Delsarte–Yudin bounds for 118 particles on the sphere S⁶ with the logarithmic repulsion −ln r

N = 118 classical particles lie on the unit sphere in ℝ⁷, and r is the chord between two. The energy E sums −ln r over all 6903 pairs, and E₀ is its minimum.

Bounds are rounded outwards (lower ones down, upper ones up). Gaps come from the printed bounds, and shares of the gap are rounded so that they add up.

With t = x·y = 1 − r²/2, a pair has f(t) = −½ ln(2 − 2t). The zonal polynomials of S⁶ are P₁ = t, P₂ = (7t² − 1)/6, P₃ = (3t³ − t)/2, P₄ = (33t⁴ − 18t² + 1)/16, P₅ = (143t⁵ − 110t³ + 15t)/48, P₆ = (143t⁶ − 143t⁴ + 33t² − 1)/32, P₇ = (221t⁷ − 273t⁵ + 91t³ − 7t)/32, … By the addition theorem, each structure factor S_k = 1 + (1/59) Σ_pairs P_k(t) is a sum of squares. For h = Σ c_k P_k,
E = 6962 c₀ − 59 h(1) + Σ_pairs (f − h) + 59 Σ_(k≥1) c_k S_k,
so E₀ ≥ 6962 c₀ − 59 h(1) if h ≤ f and c₁, c₂, … ≥ 0.

Where should h touch f? The uniform moments are ⟨t^j⟩ = 0, 1/7, 0, 1/21, 0, 5/231, 0, … If S₁ to S_m vanished, a particle's 117 partners would have Σ t^j = 118⟨t^j⟩ − 1 = −1, 111/7, −1, 97/21, −1, 359/231, −1, … up to j = m. Rule m, the Gauss or Radau quadrature for these sums, puts w partners at each root t of a polynomial. As f's derivatives are nonnegative, its Hermite interpolant there is an h ≤ f. Each has c_k ≥ 0, and proves E₀ ≥ 59 Σ w f. The last column is the rule's own 1 + Σ w P_(m+1)(t), which no real configuration can make negative. All entries are calculated from the unrounded t and w.
m | polynomial | t (w) | f(t) | lower bound | S_(m+1)
1 | 117t + 1 | −0.009 (117) | −0.3508 | −2422 | −18
2 | (t + 1)(203t − 26) | −1 (14.17), 0.128 (102.83) | −0.6931, −0.2780 | −2267 | −19
3 | 385t² + 21t − 52 | −0.396 (55.53), 0.341 (61.47) | −0.5133, −0.1379 | −2181.7 | −5.0
4 | (t + 1)(234t² − 31t − 26) | −1 (2.93), −0.274 (65.32), 0.406 (48.75) | −0.6931, −0.4675, −0.08606 | −2168.91 | −4.4
5 | 249t³ + 63t² − 69t − 7 | −0.625 (18.99), −0.096 (62.03), 0.468 (35.98) | −0.5892, −0.3925, −0.03120 | −2162.93 | −0.22
6 | (t + 1)(1023t³ + 225t² − 279t − 25) | −1 (0.19), −0.604 (20.21), −0.086 (61.18), 0.470 (35.42) | −0.6931, −0.5829, −0.3878, −0.02880 | −2162.794 | 2.8
At m = 7, 99t⁴ + 924t³ + 198t² − 252t − 25 has a root outside (−1, 1). Rule 6 has S₈ = 2.8, S₉ = −0.85, S₁₀ = 0.34, S₁₁ = 1.5, S₁₂ = 1.3.

For an explicit h of degree 6, round the nodes to −1, −0.6, −0.6, −0.1, −0.1, 0.5, 0.5 (doubled where h is tangent). Calculated unrounded and shown to 7 decimals, f's divided differences are
order 0: −0.6931472, −0.5815754, −0.5815754, −0.3942287, −0.3942287, 0, 0
order 1: 0.2789294, 0.3125, 0.3746934, 0.4545455, 0.6570478, 1
order 2: 0.0839264, 0.1243869, 0.159704, 0.3375039, 0.571587
order 3: 0.0449561, 0.0706342, 0.1616363, 0.3901385
order 4: 0.0285312, 0.0827291, 0.2077293
order 5: 0.0361319, 0.1136365
order 6: 0.0516697
h = −0.6931472 + 0.2789294(t + 1) + 0.0839264(t + 1)(t + 0.6) + 0.0449561(t + 1)(t + 0.6)² + 0.0285312(t + 1)(t + 0.6)²(t + 0.1) + 0.0361319(t + 1)(t + 0.6)²(t + 0.1)² + 0.0516697(t + 1)(t + 0.6)²(t + 0.1)²(t − 0.5)
= −0.3466135 + 0.4991534t + 0.2452879t² + 0.1671339t³ + 0.1571003t⁴ + 0.1343044t⁵ + 0.0516697t⁶
= −0.302973 + 0.5752138 P₁ + 0.2976331 P₂ + 0.1802966 P₃ + 0.1012218 P₄ + 0.0450812 P₅ + 0.0115625 P₆.
Here f − h = (t + 1)(t + 0.6)²(t + 0.1)²(t − 0.5)² f⁽⁷⁾(ξ)/5040 ≥ 0, h(1) = 0.908036 and E₀ ≥ −2162.88.

Rule 6 violates S₉ ≥ 0. Linear programs go further, with h ≤ f proved in interval arithmetic.
degree | k > 6 held at S_k ≈ 0 | nearest shells t (w) with w ≥ 0.01, uncertified | lower bound | next S_k ≤ −0.002 (k ≤ 22) | seconds
9 | 9 | −0.467 (15.62), −0.065 (57.47), 0.474 (34.67) | −2162.669 | S₁₀ = −0.011 | 0.04
10 | 9, 10 | −0.463 (15.49), −0.065 (57.37), 0.474 (34.67) | −2162.669 | – | 0.05

The best of 435 numerical descents has, numerically, 5 kinds of site (48 + 24 + 24 + 16 + 6), with t from −1 to 0.519. Its verified energy gives −2162.669 ≤ E₀ ≤ −2161.927. Random positions average −2081.12, so the correlation energy (the amount that the upper bound saves) is 80.81. Relative to the correlation energy, the gap is 322% at degree 1, 130% at 2, 24% at 3, 8.6% at 4, 1.2% at 5, 1.1% at 6, 0.92% at 9 and 0.92% at 10.

Of the remaining gap of 0.742, Σ (f − h) supplies 59.1% (all shares are uncertified, and from unrounded values). Here the trial's pairs are assigned to the relaxed optimum's nearest shell in t:
r | partners, relaxed | partners, trial | share of gap
1.026 | 34.7 | 34.98 | 25.0%
1.459 | 57.4 | 60.42 | 9.2%
1.710 | 15.5 | 15.46 | 0.5%
1.839 | 9.47 | 6.14 | 24.4%
The S_k supply 40.9%. Forbidding P_k at degree 10 adds the last column to the relative gap. A 0 means zero within the solvers' tolerance.
k | c_k | relaxed S_k | trial S_k | share of gap | loss
1 | 0.573 | 0 | 0 | 0% | 2000%
2 | 0.291 | 0 | 0.00022 | 0.5% | 279%
3 | 0.169 | 0 | 0.00092 | 1.2% | 104%
4 | 0.0845 | 0 | 0.015 | 10.0% | 21%
5 | 0.0319 | 0 | 0.060 | 15.2% | 6.3%
6 | 0 | 0.11 | 0.57 | 0% | 0
7 | 0 | 2.8 | 2.0 | 0% | 0
8 | 0 | 2.2 | 2.3 | 0% | 0
9 | 0.00617 | 0 | 0.28 | 13.6% | 0.15%
10 | 0.000114 | 0 | 0.42 | 0.4% | 4.5×10⁻⁵%

No slack term can exceed the gap, so a ground state has every r ≥ 0.21 (by interval bounds on the last f − h; the trial's least is 0.981) and S₁ ≤ 0.742/(59c₁) ≤ 0.022, or |Σx| ≤ 1.7.